The spin of six strongly repelling electrons on a seven-site cluster with 14 bonds

The seven sites have one orbital each, and the 14 bonds are 1–2–3–4–5, 1–3, 1–4, 1–5, 1–6, 1–7, 2–4, 2–5, 2–6, 4–6 and 4–7. The Hamiltonian is H = −Σ tᵢⱼhᵢⱼ + U Σ nᵢ↑nᵢ↓, where hᵢⱼ = Σσ (c†ᵢσ cⱼσ + h.c.) hops along a bond. The hopping tᵢⱼ is −0.5 on 1–2 and 2–4, and −1 on the other bonds.

This finite Hubbard model holds six electrons, and E(S) is its lowest energy with total spin S. Which spin does the ground state have at large U, and from which U on can that be proved?

Each U that suffices for the proof is rounded up, as are bounds marked ≤, and any U up to which a trial state wins is rounded down. Ratios and percentages come from the printed numbers.

The one-electron levels are −2.61932, −1, −0.96123, 0 (twice), 0.59845 and 3.98210. The fully polarized state fills the lowest six, for an energy of −3.9821 at any U. There is one hole, and the product of the matrix elements −t is positive around every loop, so Nagaoka's theorem puts that state among the lowest at U = ∞. Let T be the hopping, P project on states with no doubly occupied site, and Q = 1 − P. At U = ∞ only PTP is left.

S | multiplets in P | in Q | lowest of T | lowest of PTP
0 | 35 | 455 | −9.1611 | −3.0927
1 | 63 | 525 | −8.1999 | −3.5301
2 | 35 | 105 | −7.1999 | −3.8608
3 | 7 | 0 | −3.9821 | −3.9821

The septet wins at U = ∞, and since that state feels no repulsion, its energy E* ≈ −3.9821 is an upper bound at every U. For another spin, let γ be the height of PTP above E*, and κ the depth of T below E*, so that Q(H − E*)Q ≥ U − κ. With B = QTP, the Schur complement shows that this spin lies above E* once U > κ + ‖B(PTP − E*)⁻¹B†‖, and more crudely once U > κ + ‖B‖²/γ. For S = 2 the crude value is about 3.2178 + 18.23/0.1213. Keeping all of QHQ gives the exact U at which the spin passes E*. Each value is rounded up and verified (0.3 s in all), and covers every larger U.

S | κ | γ | ‖B‖² | U that suffices: crude | with the resolvent | with all of QHQ
0 | 5.1790 | 0.8894 | 26.00 | 34.5 | 19.3 | 12.2
1 | 4.2178 | 0.4520 | 25.12 | 59.8 | 24.5 | 18.7
2 | 3.2178 | 0.1213 | 18.23 | 154 | 36.1 | 31.5

So the ground state is a septet for every U ≥ 31.5. The crude test asks for 4.9 times that, and the resolvent for 1.15 times. Trial states show where full polarization fails. Moving the top electron to the lowest orbital with its spin reversed gains 3.2178, and costs U times the double occupancy Σ⟨nᵢ↑⟩⟨nᵢ↓⟩ = 2×0.7216×0.1436 + 0.5698×0.1101 + 3×0.8551×0.1730 + 0.4216×0.0837 ≈ 0.749. A Gutzwiller factor g on the doubly occupied amplitudes trades one for the other.

g | ⟨T⟩ − E* ≤ | double occupancy ≤ | beats E* for U <
1 | −3.2177 | 0.74910 | 4.29
0.7 | −3.0383 | 0.59398 | 5.11
0.5 | −2.5150 | 0.42740 | 5.88
0.3 | −1.3218 | 0.21180 | 6.24
0.2 | −0.4112 | 0.10669 | 3.85
0.1 | 0.6431 | 0.02900 | never

The best state with one reversed spin beats E* up to U = 31.4. The threshold for full polarization therefore lies between 31.4 and 31.5. The table's best Gutzwiller state gets to 20% of the latter. Uncertified values of E(S) − E*, for the spins that depend on U, are:

U | S = 0 | S = 1 | S = 2
1 | −3.625 | −3.175 | −2.508
2 | −2.416 | −2.396 | −1.893
5 | −1.076 | −1.096 | −0.763
10 | −0.188 | −0.375 | −0.272
20 | 0.360 | 0.029 | −0.070
50 | 0.684 | 0.282 | 0.045
100 | 0.788 | 0.367 | 0.083

Other electron numbers N < 7 go the same way.

N | E* | other S | κ | γ | ‖B‖² | U with the resolvent | with all of QHQ
2 | −4.4912 (S = 0) | 1 | −0.8719 | 0.8719 | 0.00 | 0 | 0
3 | −5.0577 (S = 1/2) | 3/2 | −0.4772 | 0.4772 | 0.00 | 0 | 0
4 | −5.0960 (S = 1) | 0 | 2.1426 | 0.4761 | 21.62 | 20.4 | 15.3
4 | the same | 2 | −0.5155 | 0.5155 | 0.00 | 0 | 0
5 | −4.6731 (S = 3/2) | 1/2 | 3.5268 | 0.2079 | 23.29 | 36.1 | 30.2
5 | the same | 5/2 | −0.0926 | 0.0926 | 0.00 | 0 | 0